12 + 8 unequal charges on the sphere S² with the inverse-cube repulsion 1/r³

20 classical particles lie on the unit sphere in ℝ³: 12 of kind A with charge q = 1 and 8 of kind B with charge q = 2. A pair at chord distance r has the energy qq′ times 1/r³. Enclose the lowest total energy E₀.

Bounds are rounded outwards (lower ones down, upper ones up). Unless stated otherwise, gaps come from the printed bounds.

With t = x·y = 1 − r²/2, two unit charges have f(t) = 1/(2 − 2t)^(3/2). The zonal polynomials of S² are P₁ = t, P₂ = (3t² − 1)/2, P₃ = (5t³ − 3t)/2, P₄ = (35t⁴ − 30t² + 3)/8, … By the addition theorem, Σ_ij z_i z_j P_k(t_ij) ≥ 0 for any weights z.

First take z = q. Then any h = Σ c_k P_k ≤ f with c₁, c₂, … ≥ 0 gives E₀ ≥ [784c₀ − 44h(1)]/2, as Σq = 28 and Σq² = 44. That is the Delsarte–Yudin problem for M = 196/11 ≈ 17.818 equal particles. If their low multipoles vanished, a particle's partners would have Σ t^j = M⟨t^j⟩ − 1, with the uniform average ⟨t^j⟩, that is −1, 4.9394, −1, 2.5636, −1, 1.5455, … The best h of degree m touches f at the nodes t of their Gauss or Radau rule, with weights w, and proves 22 Σ w f. The table uses the unrounded t and w.
m | t (w) | f(t) | lower bound
1 | −0.059 (16.82) | 0.3242 | 119
2 | −1 (4.15), 0.249 (12.66) | 0.1250, 0.5433 | 162.7
3 | −0.611 (8.21), 0.466 (8.61) | 0.1729, 0.9072 | 203.0
4 | −1 (1.78), −0.359 (8.29), 0.556 (6.75) | 0.1250, 0.2231, 1.197 | 223.3
5 | −0.809 (4.2), −0.138 (7.06), 0.608 (5.56) | 0.1453, 0.2911, 1.438 | 234.5
6 | −1 (0.72), −0.704 (4.37), −0.074 (6.44), 0.618 (5.29) | 0.1250, 0.1589, 0.3177, 1.495 | 236.37

A single h touches f at the same t for all pairs, whatever their charges. Instead give pairs of the kinds a and b their own h_ab = c_ab + Σ G_k[a, b] P_k ≤ f. If the matrices G_k are positive semidefinite, each multipole term T_k = ½ Σ_ij q_i q_j G_k[a_i, a_j] P_k(t_ij) is nonnegative, and E is a constant plus Σ_pairs qq′(f − h_ab) + Σ T_k. A certificate of degree 4, checked in interval arithmetic, is
h_AA = 0.8889 + 1.774 P₁ + 1.662 P₂ + 1.172 P₃ + 0.52 P₄
h_AB = 0.8463 + 1.551 P₁ + 1.356 P₂ + 0.854 P₃ + 0.327 P₄
h_BB = 0.7919 + 1.357 P₁ + 1.107 P₂ + 0.624 P₃ + 0.206 P₄
The G_k pass an exact positivity test, with determinants 0.0017, 0.0011, 0.0020, 0.00019. The constant is qq′c_ab for each pair, less ½q² Σ_k G_k[a, a] for each particle:
E₀ ≥ 66 × 0.8889 + 192 × 0.8463 + 112 × 0.7919 − 6 × 5.128 − 16 × 3.294 = 226.3778.

Semidefinite programs give the best certificates. The middle columns are the dual optimum's nearest shell with at least 0.05 partners, as t (partners), and are uncertified.
degree | A around A | A around B | B around B | lower bound | seconds
1 | −0.018 (11) | −0.054 (12) | −0.092 (7) | 120 | 0.07
2 | 0.305 (7.66) | 0.256 (9.56) | 0.203 (4.99) | 163.3 | 0.1
4 | 0.635 (4.5) | 0.566 (4.59) | 0.487 (3.08) | 226.5 | 0.2
5 | 0.7 (3.38) | 0.621 (3.83) | 0.526 (2.61) | 240.27 | 0.2
7 | 0.724 (2.09) | 0.642 (4.52) | 0.532 (1.65) | 244.671 | 0.3
12 | 0.717 (1.88) | 0.646 (4.73) | 0.552 (1.23) | 245.118 | 0.6
20 | 0.718 (1.87) | 0.646 (4.73) | 0.552 (1.23) | 245.119 | 1.1

The best of 800 numerical descents (point group D2d) has its nearest pairs in these ranges (up to four in a row).
pairs | t (partners) | energy of all such pairs
A around A | 0.73 to 0.71 (2), 0.18 to 0.09 (3), −0.14 to −0.17 (2.67), −0.55 (0.67) | 45.0137
A around B | 0.66 to 0.63 (4.5), 0.04 to −0.01 (3), −0.32 (0.5), −0.62 to −0.71 (3.5) | 150.9481
B around B | 0.53 (1.5), −0.003 to −0.05 (3), −0.43 (1), −0.77 (1) | 49.3884
So 245.119 ≤ E₀ ≤ 245.351. Relative to the upper bound, the gap is 3.7% with a single h of degree 6, and with matrices 51% at degree 1, 33% at 2, 7.7% at 4, 2.1% at 5, 0.28% at 7, 0.095% at 12 and 0.095% at 20.

From unrounded values, the last gap comes from f − h on AB pairs (25%), T₆ (15%), f − h on BB pairs (15%), f − h on AA pairs (11%) and other terms, each no larger (34% in all). In the degree-20 certificate, the top eigenvectors of G₁, G₂, …, times the charges, weight a B 1.64, 1.52, 1.36, 1.16, 0.92, 0.57, −0.05 times as much as an A, against the charge ratio 2.